Replacing the long-range repulsion in a C₁₂H₁₂ hydrocarbon with one octagon by a short-range lower bound

The molecule is C₁₂H₁₂, with the SMILES C=C1C=CC(=C)C(=C)C=CC1=C. Its 12 carbons, numbered in that order, have one π orbital each, and the 12 bonds are 1–2–3–4–5–6, 7–8, 9–10–11–12, 2–11, 5–7 and 7–9. The Hamiltonian is H = −Σ tᵢⱼhᵢⱼ + U Σ nᵢ↑nᵢ↓ + Σ Vᵢⱼ(nᵢ − 1)(nⱼ − 1), where hᵢⱼ = Σσ (c†ᵢσ cⱼσ + h.c.) hops along a bond. The hopping tᵢⱼ is 2.2 eV on 2–3, 2–11, 4–5, 5–7, 7–9 and 10–11, and 2.6 eV on the other bonds, with U = 11.26 eV. The geometry is idealized as flat, with bonds of 1.4 Å, regular rings and radial bonds from the rings. The last sum has each pair of atoms once. At r Å apart, Vᵢⱼ is Ohno's form U/√(1 + (Ur/14.4)²) rounded to 0.01 eV, which at the shortest distances gives 7.59 eV at 1.40 Å, 5.42 eV at 2.33 Å and 5.17 eV at 2.472 Å.

E₀ is the lowest energy of this finite Pariser–Parr–Pople model with 12 π electrons. How much of the repulsion can a short-range model keep, while staying below it as an operator?

Bounds are rounded outwards (lower ones down, upper ones up), and the uniform repulsion W is rounded down. Errors come from the printed numbers.

Up to one-body terms the repulsion is ½Σᵢⱼ Vᵢⱼnᵢnⱼ, with Vᵢᵢ = U. Its rows for inequivalent atoms are:
atom 1: 11.26, 7.59, 5.42, 3.67, 2.95, 2.36, 2.76, 2.19, 2.95, 3.67, 5.42, 5.17
atom 2: 7.59, 11.26, 7.59, 4.99, 3.98, 2.95, 3.72, 2.76, 3.98, 4.99, 7.59, 5.42
atom 3: 5.42, 7.59, 11.26, 7.59, 4.99, 3.67, 3.98, 2.95, 3.72, 3.98, 4.99, 3.67

Put xᵢ = nᵢ − 1, so that Σxᵢ = 0; all eigenvalues below are on such neutral vectors. If V − W is positive semidefinite on them, dropping ½x·(V − W)x can only lower the energy. This is Onsager's argument, and it leaves the repulsion W and a one-body potential. The simpler model's ground state, tried in the full H, also gives an upper bound. A uniform on-site W can be as large as V's least eigenvalue, 1.664 eV, whose charge pattern is (0.11, −0.39, 0.29, −0.29, 0.39, −0.11, −0.39, 0.11, 0.29, −0.29, 0.39, −0.11). With W = 1.66 eV, the dropped term's mean in H's numerical ground state is spread over V's eigenvectors as follows.

eigenvalue v | ⟨x²⟩ along it | ½(v − 1.66)⟨x²⟩
1.664 | 0.6906 | 0.001
1.977 | 0.6248 | 0.099
2.365 | 0.6528 | 0.230
3.391 | 0.6010 | 0.520
4.011 | 0.4663 | 0.548
4.626 | 0.5335 | 0.791
5.381 | 0.2333 | 0.434
7.684 | 0.1850 | 0.557
8.055 | 0.1996 | 0.638
13.982 | 0.0425 | 0.262
19.969 | 0.0673 | 0.616

A small semidefinite program then chooses, for each of three ranges, a W that is positive semidefinite on neutral vectors and makes that mean nearly least, and V − W ⪰ 0 is checked exactly after rounding. The table has one entry of each symmetry class where some W isn't 0.

atom or pair | V | W on-site | W up to one bond | W up to two bonds
1 | 11.26 | 4.63 | 4.41 | 5.51
2 | 11.26 | 0.34 | 3.73 | 4.76
3 | 11.26 | 2.57 | 4.41 | 5.89
1–2 | 7.59 | 0 | 0.88 | 1.73
2–3 | 7.59 | 0 | 0.94 | 2.24
2–11 | 7.59 | 0 | 1.29 | 1.67
3–4 | 7.59 | 0 | 1.81 | 2.49
1–3 | 5.42 | 0 | 0 | 1.06
1–11 | 5.42 | 0 | 0 | 0.10
2–4 | 4.99 | 0 | 0 | 0.26
2–10 | 4.99 | 0 | 0 | 0.37

Each interacting model's energy is certified by Barta's inequality in Lieb's cone of spin-reflection-positive states, in about 6.9 s. The best determinant found, which breaks spin symmetry with |n↑ − n↓| up to 0.10, gives −24.245 eV, which is 1.940 eV above the last row's upper bound. Errors are measured from that bound, as shares of this correlation energy.

W | largest eigenvalue of V − W | dropped term's mean in H's state | Σ⟨nᵢ↑nᵢ↓⟩ in the simpler model | E₀ ≥ | E₀ ≤ | lower bound's error
none (Hartree) | 19.97 | 8.264 | 3.00 | −36.403 | −23.937 | 527%
uniform on-site | 18.31 | 4.696 | 2.64 | −31.724 | −25.110 | 286%
on-site | 17.71 | 3.120 | 2.41 | −29.817 | −25.514 | 187%
up to one bond | 14.27 | 1.721 | 2.33 | −28.088 | −25.961 | 98%
up to two bonds | 11.41 | 0.835 | 2.23 | −27.089 | −26.101 | 47%
all of V | 0.00 | 0.000 | 2.15 | −26.186 | −26.185 | –

Cutting V off in the fluctuations x, while keeping the one-body potential, isn't safe. Taking U alone or U and the bonds' Vᵢⱼ as W leaves least eigenvalues of −9.60 and −9.76 eV in V − W, and gives energies of about −15.198 and −33.397 eV, the first of which is above E₀.